A one-dimensional cluster A₅B with contact forces

The real line holds five bosons A of mass 1 and one particle B of mass 4. H = Σpᵢ²/2mᵢ + Σgᵢⱼδ(xᵢ − xⱼ) over 15 pairs (ħ = 1), where g(AA) = −2 and g(AB) = −1. Is A₅B stable, and where is the bottom E of its spectrum?

Decimal bounds, including those on the margin of stability, are rounded outwards (lower ones down, upper ones up). Percentages come from the printed bounds.

A pair of reduced mass μ has the cusp exp(−κ|x|), with κ = −μg: κ(AA) = 2 × 1/2 = 1 and κ(AB) = 1 × 4/5 = 4/5. So A₂ is bound at −½ × 1 × 2 = −1 and AB is bound at −½ × 4/5 × 1 = −2/5.

Hall–Post: the internal kinetic energy is the sum of the pairs' relative ones with weights (mᵢ + mⱼ)/9, and each weight divides that pair's energy. That gives E ≥ −10 × 1/(2/9) − 5 × (2/5)/(5/9) = −243/5 = −48.6000.

Barta: E is at least the least Hψ/ψ of any positive ψ. The product ψ of the 15 cusps cancels every δ, and decays in each gap at the rate a = Σκ of the pairs spanning it. With vᵢ = −∂ᵢ ln ψ/mᵢ, the three orderings up to reflection have
ordering | a | v | Hψ/ψ = −Σ½mv² | probability
AAAAAB | 24/5, 38/5, 42/5, 36/5, 4 | −24/5, −14/5, −4/5, 6/5, 16/5, 1 | −288/25 − 98/25 − 8/25 − 18/25 − 128/25 − 2 = −118/5 | 114/299
AAAABA | 24/5, 38/5, 42/5, 36/5, 24/5 | −24/5, −14/5, −4/5, 6/5, 3/5, 24/5 | −288/25 − 98/25 − 8/25 − 18/25 − 18/25 − 288/25 = −718/25 | 95/299
AAABAA | 24/5, 38/5, 42/5, 38/5, 24/5 | −24/5, −14/5, −4/5, 1/5, 14/5, 24/5 | −288/25 − 98/25 − 8/25 − 2/25 − 98/25 − 288/25 = −782/25 | 90/299
The least value, in AAABAA, proves E ≥ −782/25 = −31.2800. The probabilities go as 1/Πa, and averaging gives E ≤ −358/13 ≤ −27.5384.

The v need not be a gradient. Squaring ∂ᵢ + mᵢvᵢ proves E ≥ −max Σ½mv² whenever the separation speeds of two neighbours, before and after their exchange, add up to at least −2g: 4 for AA and 2 for AB. The optimum rounds to this, with v reversed and negated in mirror images.
ordering | v | Σ½mv²
AAAAAB | −5.2, −3.2, −1.2, 0.8, 2.8, 1.49 | 28.0402
AAAABA | −4.95, −2.95, −0.95, 1.05, 0.9, 4.21 | 28.08705
AAABAA | −4.7, −2.7, −0.7, 0.3, 2.45, 4.45 | 28.0175
In AAABAA, for instance, AA has 2 × 2 = 4, AB has 1 + 1 = 2 with AABAAA and BA has 2.15 − 0.15 = 2 with AAAABA. Hence E ≥ −28.08705.

For an upper bound, let the rate in a gap depend freely on the two groups that it separates: a = 4.7 for A–A₄B, 5.2 for B–A₅, 7.6 for A₂–A₃B, 7.9 for AB–A₄ and 8.7 for A₃–A₂B.
ordering | probability, rounded to sum to 1 | v | Σ½mv² | contacts Σga
AAAAAB | 0.3071 | −4.7, −2.9, −1.1, 0.8, 2.7, 1.3 | 23.20 | −9.4 − 15.2 − 17.4 − 15.8 − 5.2 = −63
AAAABA | 0.3397 | −4.7, −2.9, −1.1, 0.8, 0.8, 4.7 | 28.50 | −9.4 − 15.2 − 17.4 − 7.9 − 4.7 = −54.6
AAABAA | 0.3532 | −4.7, −2.9, −1.1, 0.275, 2.9, 4.7 | 31.26 | −9.4 − 15.2 − 8.7 − 7.6 − 9.4 = −50.3
The unrounded entries give E ≤ −27.8150, and sums of 3, 8 and 24 such functions, which lack in–out correlation between identical particles, give −27.8346, −27.8504 and −27.8610 (0.96 s).

Against E ≤ −27.8610, relative gaps are 74% for Hall–Post, 12% for Barta and 0.67% for the unrounded v, whose bound is −28.0477 (70 ms). Uncertified, the optimum's multipliers (and the trial state) give probability 0.399 (0.360) to AAABAA, 0.353 (0.344) to AAAABA and 0.248 (0.296) to AAAAAB, while ⟨δ⟩ is 2.22 (2.20) for AA and 2.34 (2.32) for AB.

The same bound on the fragments gives thresholds of −20 for B + A₅, at least −15.2245 for A + A₄B, −52/5 for AB + A₄, at least −8.0096 for A₂ + A₃B and at least −6.4020 for A₃ + A₂B. So A₅B is stable, by at least 7.8610 and at most 8.0477, against B + A₅.